Which solvable potential comes closest to a string-breaking potential for bottomonium?

In the continuum in three dimensions, H = −0.2∇² + V(r), in GeV and GeV⁻¹, for two quarks of mass 5, with V(r) = −0.5/r + 4(1 − e^(−0.05r)). With n radial nodes, bound the levels (n = 2, ℓ = 1), (n = 3, ℓ = 0), (n = 0, ℓ = 6) and (n = 2, ℓ = 3) by pointwise comparison with solvable potentials. Errors, in brackets, are relative to the binding energy below V(∞) = 4.

Bounds are rounded outwards (lower ones down, upper ones up). Errors and the gap come from the printed numbers.

Let U be V plus the centrifugal term. If U − W ≥ c everywhere, min–max puts each level above c plus W's level, and U − W ≤ c puts it below. Each c is proved in interval arithmetic, for rounded parameters. Only some of the forms tried are listed. On each side the last is the best, leaving aside any that barely improves on a simpler one. Errors are measured from the middle of the node count's interval.

For n = 2, ℓ = 1, U = −0.5/r + 4(1 − e^(−0.05r)) + 0.4/r², and a validated node count gives 0.9701 < E < 0.9702.
- The Coulomb form, W = 0.2[s(s − 1)/r² − b/r], has the level 0.2[−b²/(2n + 2s)²]. With s = 2 and b = 10.5: W = 0.4/r² − 2.1/r and U − W ≥ 1.09, tightest at r ≈ 3.1. Adding 0.2[−(10.5/8)²] ≈ −0.345 gives E ≥ 0.74 (7.6%).
- The Pöschl–Teller form, W = 0.2[α²s(s − 1)/sinh²(αr) − α²b(b + 1) sech²(αr)], has the level 0.2[−α²(b − s − 2n)²] if b > s + 2n. With α = 0.23, s = 1.51 and b = 11: W = 0.008147658/sinh²(0.23r) − 1.39656 sech²(0.23r) and U − W ≥ 1.2593, tightest at r ≈ 5.1. Adding 0.2[−(0.23·5.49)²] ≈ −0.3189 gives E ≥ 0.940 (1.0%).
- From below, the search found no gain from moving s away from 2 in the Coulomb form.
- The oscillator form, W = 0.2[s(s − 1)/r² + b²r²], has the level 0.2[b(4n + 2s + 1)]. With s = 2 and b = 0.32: W = 0.4/r² + 0.02048r² and U − W ≤ 0.281, tightest at r ≈ 4.5. Adding 0.2[0.32·13] ≈ 0.832 gives E ≤ 1.12 (4.9%).
- Pöschl–Teller, with α = 0.082, s = 2 and b = 52.5: W = 0.0026896/sinh²(0.082r) − 3.777207 sech²(0.082r) and U − W ≤ 4.003, tightest at r ≈ 4.4 and ∞. Adding 0.2[−(0.082·46.5)²] ≈ −2.908 gives E ≤ 1.10 (4.3%).
- The trigonometric Rosen–Morse form, W = 0.2[s(s − 1)α²/sin²(αr) − bα cot(αr)], has the level 0.2[−b²/(2n + 2s)² + α²(n + s)²] inside a wall at π/α. With α = 0.32, s = 2.66 and b = 7.84: W = 0.090431488/sin²(0.32r) − 0.50176 cot(0.32r) and U − W ≤ 0.6964, tightest at r ≈ 1.0 and 5.2. Adding 0.2[1.4912² − (7.84/9.32)²] ≈ 0.3032 gives E ≤ 1.000 (0.99%).
- From above, the search found no gain from moving s away from 2 in the oscillator form.
The gap is 2.0%. This is how far the two best curves lie from U:
r | 0.67 | 2.1 | 4.7 | 5.7 | 6.8
probability inside r | 2% | 15% | 51% | 84% | 98%
Pöschl–Teller, below | 0.0408 | 0.0751 | 0.0024 | 0.0072 | 0.0518
trigonometric Rosen–Morse, above | 0.1132 | 0.0477 | 0.0042 | 0.0062 | 0.0892

For n = 3, ℓ = 0, U = −0.5/r + 4(1 − e^(−0.05r)), and a validated node count gives 1.0419 < E < 1.0420.
- Coulomb, with s = 1 and b = 10.5: W = −2.1/r and U − W ≥ 1.09, tightest at r ≈ 3.1. Adding 0.2[−(10.5/8)²] ≈ −0.345 gives E ≥ 0.74 (10%).
- Pöschl–Teller, with α = 0.37, s = 0.59 and b = 8.61: W = −0.006623222/sinh²(0.37r) − 2.265478698 sech²(0.37r) and U − W ≥ 0.995, tightest at r ≈ 0.19 and 4.7. Adding 0.2[−(0.37·2.02)²] ≈ −0.112 gives E ≥ 0.88 (5.5%).
- Oscillator, with s = 1 and b = 0.294: W = 0.0172872r² and U − W ≤ 0.353, tightest at r ≈ 5.1. Adding 0.2[0.294·15] ≈ 0.882 gives E ≤ 1.24 (6.7%).
- Pöschl–Teller, with α = 0.077, s = 1 and b = 55.5: W = −3.71837235 sech²(0.077r) and U − W ≤ 4.003, tightest at r ≈ 4.8 and ∞. Adding 0.2[−(0.077·48.5)²] ≈ −2.789 gives E ≤ 1.22 (6.0%).
- Trigonometric Rosen–Morse, with α = 0.35, s = 1.49 and b = 5.55: W = 0.01788745/sin²(0.35r) − 0.3885 cot(0.35r) and U − W ≤ 0.7074, tightest at r ≈ 0.51 and 5.6. Adding 0.2[1.5715² − (5.55/8.98)²] ≈ 0.4175 gives E ≤ 1.125 (2.8%).

For n = 0, ℓ = 6, U = −0.5/r + 4(1 − e^(−0.05r)) + 8.4/r², and a validated node count gives 1.21083 < E < 1.21084.
- Coulomb, with s = 7 and b = 20.5: W = 8.4/r² − 4.1/r and U − W ≥ 1.6034, tightest at r ≈ 4.8. Adding 0.2[−(20.5/14)²] ≈ −0.4288 gives E ≥ 1.174 (1.3%).
- Pöschl–Teller, with α = 0.13, s = 6.35 and b = 20.5: W = 0.11482705/sinh²(0.13r) − 1.489735 sech²(0.13r) and U − W ≥ 1.8863, tightest at r ≈ 3.7. Adding 0.2[−(0.13·14.15)²] ≈ −0.67675 gives E ≥ 1.2095 (0.048%).
- Oscillator, with s = 7 and b = 0.297: W = 8.4/r² + 0.0176418r² and U − W ≤ 0.3438, tightest at r ≈ 5.0. Adding 0.2[0.297·15] ≈ 0.8910 gives E ≤ 1.235 (0.87%).
- Pöschl–Teller, with α = 0.076, s = 7 and b = 56: W = 0.0485184/sinh²(0.076r) − 3.6873984 sech²(0.076r) and U − W ≤ 4.0029, tightest at r ≈ 5.0. Adding 0.2[−(0.076·49)²] ≈ −2.7736 gives E ≤ 1.230 (0.69%).
- Trigonometric Rosen–Morse, with α = 0.18, s = 8.7 and b = 23: W = 0.4340952/sin²(0.18r) − 0.828 cot(0.18r) and U − W ≤ 1.07115, tightest at r ≈ 6.0. Adding 0.2[1.566² − (23/17.4)²] ≈ 0.14102 gives E ≤ 1.2122 (0.049%).

For n = 2, ℓ = 3, U = −0.5/r + 4(1 − e^(−0.05r)) + 2.4/r², and a validated node count gives 1.2393 < E < 1.2394.
- Coulomb, with s = 4 and b = 16.9: W = 2.4/r² − 3.38/r and U − W ≥ 1.443, tightest at r ≈ 4.2. Adding 0.2[−(16.9/12)²] ≈ −0.397 gives E ≥ 1.04 (7.2%).
- Pöschl–Teller, with α = 0.15, s = 3.43 and b = 18: W = 0.03750705/sinh²(0.15r) − 1.539 sech²(0.15r) and U − W ≥ 1.7319, tightest at r ≈ 6.6. Adding 0.2[−(0.15·10.57)²] ≈ −0.5028 gives E ≥ 1.229 (0.37%).
- Oscillator, with s = 4 and b = 0.274: W = 2.4/r² + 0.0150152r² and U − W ≤ 0.417, tightest at r ≈ 5.6. Adding 0.2[0.274·17] ≈ 0.932 gives E ≤ 1.35 (4.0%).
- Pöschl–Teller, with α = 0.073, s = 4 and b = 58.1: W = 0.0127896/sinh²(0.073r) − 3.659648118 sech²(0.073r) and U − W ≤ 4.0032, tightest at r ≈ 5.3 and ∞. Adding 0.2[−(0.073·50.1)²] ≈ −2.67517 gives E ≤ 1.329 (3.2%).
- Trigonometric Rosen–Morse, with α = 0.22, s = 5.27 and b = 15.3: W = 0.217828072/sin²(0.22r) − 0.6732 cot(0.22r) and U − W ≤ 0.9631, tightest at r ≈ 6.6. Adding 0.2[1.5994² − (15.3/14.54)²] ≈ 0.2902 gives E ≤ 1.254 (0.53%).

By these comparisons, the step from (n = 2, ℓ = 1) up to (n = 3, ℓ = 0) is between −0.12 and 0.19, which leaves their order open.